The lowest [3,1]S° level of four electrons on a many-valley donor of charge 15, from its neighbours in Z

In an isotropic effective-mass model, four electrons with spin and valley labels are bound to a fixed charge Z = 15. In the continuum and in effective hartree, H = Σᵢ(pᵢ²/2 − 15/rᵢ) + Σᵢ<ⱼ 1/rᵢⱼ. The sector [3,1]S° has an orbital function of Young symmetry [3,1] (three electrons can share an orbital, but not four), L = 0 and odd parity, with multiplets at E₁ ≤ E₂ ≤ …. Separate calculations give lower bounds on E₁ for two other values of the attracting charge Z, and for each a trial state with kinetic energy at most T, ⟨Σ1/rᵢ⟩ at least A and repulsion at most B:
Z | E₁ ≥ | T | A | B
10 | −71.8620 | 71.8596 | 15.1612 | 7.8938
18 | −244.7075 | 244.7049 | 28.0500 | 15.4916
What do these prove about E₁ at Z = 15, with no new integrals?

Bounds are rounded outwards (lower ones down, upper ones up), with square roots rounded up and E₁/Z² down. Gaps come from the printed bounds.

E₁ is a minimum over states, so each row gives an upper bound T − 15A + B. Shrinking all lengths by s makes that s²T − s(15A − B), whose least value is −(15A − B)²/(4T).
From Z = 10: 15A − B = 219.5242, so E₁ ≤ −147.6646 as it stands, and E₁ ≤ −167.6563 at s ≈ 1.5275.
From Z = 18: 15A − B = 405.2584, so E₁ ≤ −160.5535 as it stands, and E₁ ≤ −167.7881 at s ≈ 0.8281.

Without repulsion the sector begins with 1s2p²3p at −181.25, so E₁ ≥ −(29/36)Z² ≥ −181.25. Gaps below are measured from −167.7881, relative to the 13.4619 between these two.

1. In lengths 1/Z, H/Z² has a unit attracting charge and a positive repulsion of strength 1/Z. So E₁/Z² can only rise as Z falls, and E₁ ≥ (5/6)² × (−244.7075) ≥ −169.9358, a gap of 16%.
2. A minimum of linear functions of Z is concave, and lies above its chords. As 15 = (3/8)·10 + (5/8)·18, E₁ ≥ (3/8)(−71.8620) + (5/8)(−244.7075) ≥ −179.8905, a gap of 90%. Even −(29/36)Z² alone would lose (29/36) × 5 × 3 = 12.1 to this chord, against the 12.1 lost here.
3. Likewise E₁/Z² is concave in 1/Z. As 1/15 = (1/4)/10 + (3/4)/18, E₁ ≥ 225[(1/4)(−0.7186200) + (3/4)(−0.7552701)] ≥ −167.8743, a gap of 0.64%.
4. By the dilation above, √(−E₁) is a maximum of the linear functions (ZA − B)/(2√T), so it's convex in Z. Then √(−E₁) ≤ (3/8) × 8.477146 + (5/8) × 15.643130, and E₁ ≥ −167.8550, a gap of 0.50%.
5. Its slope never exceeds the limit √(29/36), so Z = 10 alone gives √(−E₁) ≤ 8.477146 + 5 × 0.897528, and E₁ ≥ −168.0857, a gap of 2.2%.

Thus −167.8550 ≤ E₁ ≤ −167.7881, by step 4. Uncertified, an interpolation of separate variational energies at Z = 4, 6, 10 and 18 gives E₁ ≈ −167.8045, and step 4 with those energies as inputs gives −167.8521. So of the gap of 0.0669, about 0.0164 is in the borrowed trial state, 0.0476 in the chord and 0.0029 in the given lower bounds.